Bound states of a network with five attractive vertices and four leads

The wires are BD, DF, FH, HI, HK, IJ, IL, JM of length 1; AB, AC, BE, CM, FG, LN of length 2. Half-infinite leads start at D, F (two of them) and L. A continuous ψ has the energy ∫ψ′² + Σαψ(vertex)², with α = −1/2 at A, B, C, G and J; α = 0 at D, E, H and K; α = 1 at F, L, M and N; α = 3 at I. Count the levels λ = −κ² below the continuum, and bound them.

Bounds on λ and κ are rounded outwards (lower ones down, upper ones up), and for the supersolution κ coth κℓ is rounded down and κ/sinh κℓ up. Percentages and factors come from the printed bounds, and are rounded up.

For given vertex values, named after the vertices, the least energy is approached with ψ linear on the wires and nearly constant on the leads:

A²/2 + 3B²/2 + C²/2 + 2D² + E²/2 + 7F²/2 + 3H² + 6I² + 3J²/2 + K² + 5L²/2 + 5M²/2 + 3N²/2 − AB − AC − 2BD − BE − CM − 2DF − FG − 2FH − 2HI − 2HK − 2IJ − 2IL − 2JM − LN
= (1/2)(E − B)² + (K − H)² + (3/2)(N − L/3)² + (7/3)(L − 3I/7)² + (1/2)(A − B − C)² + (1/2)(B − C − 2D)² − (1/2)(C + 2D + M)² + 2(D − F/2 + M/2)² + 2(H − F/2 − I/2)² + (71/14)(I − 7F/71 − 14J/71)² + (185/142)(J − 14F/185 − 142M/185)² + (641/370)(M + 157F/641)² + (2999/1282)(F − 641G/2999)² − (641/5998)G².

With two negative squares, there are exactly two negative levels.

Cutting every wire at its midpoint lowers all levels, and forcing ψ = 0 at a vertex's neighbours raises the lowest. Either way, each attractive vertex is left at the centre of a star, whose κ solves one equation.

vertex | cut star | pinned star
A, C | κ[2 tanh(κ)] = 1/2, κ ≤ 0.522 | unbound: Σ1/ℓ = 1 ≥ 1/2
B | κ[tanh(κ/2) + 2 tanh(κ)] = 1/2, κ ≤ 0.461 | unbound: Σ1/ℓ = 2 ≥ 1/2
G | κ[tanh(κ)] = 1/2, κ ≤ 0.772 | unbound: Σ1/ℓ = 1/2 ≥ 1/2
J | κ[2 tanh(κ/2)] = 1/2, κ ≤ 0.723 | unbound: Σ1/ℓ = 2 ≥ 1/2

So λ₁ ≥ −0.596. No pinned star binds, though the network does.

For given vertex values, the least energy plus κ²∫ψ² is a quadratic form. Its matrix Q has the diagonal α + κ×(leads) + Σκ coth κℓ and the off-diagonals −κ/sinh κℓ. At κ = 0.37, (κ coth κℓ, κ/sinh κℓ) is (1.045, 0.978) for ℓ = 1; (0.588, 0.458) for ℓ = 2. Rounded down and applied to (32, 20, 27, 12, 16, 9, 50, 5, 2, 6, 5, 1, 7, 1), Q gives

A: 0.676×32 − 0.458×(20 + 27) = 0.106
B: 1.721×20 − 0.458×(32 + 16) − 0.978×12 = 0.7
C: 0.676×27 − 0.458×(32 + 7) = 0.39
D: 2.460×12 − 0.978×(20 + 9) = 1.158
E: 0.588×16 − 0.458×20 = 0.248
F: 4.418×9 − 0.978×(12 + 5) − 0.458×50 = 0.236
G: 0.088×50 − 0.458×9 = 0.278
H: 3.135×5 − 0.978×(9 + 2 + 5) = 0.027
I: 6.135×2 − 0.978×(5 + 6 + 1) = 0.534
J: 1.590×6 − 0.978×(2 + 7) = 0.738
K: 1.045×5 − 0.978×5 = 0.335
L: 3.003×1 − 0.978×2 − 0.458×1 = 0.589
M: 2.633×7 − 0.458×27 − 0.978×6 = 0.197
N: 1.588×1 − 0.458×1 = 1.13

Such a positive vector with no negative row (a supersolution) makes Q positive semidefinite, so λ₁ ≥ −0.1369. In general Q has one negative pivot for each level below −κ². Take the pivots from A to N.

At κ = 0.355 they are 0.663, 1.38, 0.269, 1.56, 0.275, 3.51, 0.021, 2.06, 5.66, 1.41, 0.534, 2.77, 0.0053, 1.24, and at 0.354 the negative one is M's −0.11, so −0.12603 ≤ λ₁ ≤ −0.12531.
At κ = 0.301 they are 0.618, 1.29, 0.159, 1.13, −0.025, 13.9, 0.043, 2.99, 5.77, 1.39, 0.686, 2.70, 0.048, 1.48, and at 0.3 the negative ones are E's −0.036 and M's −0.086, so −0.09061 ≤ λ₂ ≤ −0.09000.

Against those upper bounds, κ² of the deepest cut stars overstates the binding energies by at most a factor of 4.8 and a factor of 5.9, and the supersolution, with κ set just above the numerical ground state's, overstates the first by at most 9.3%.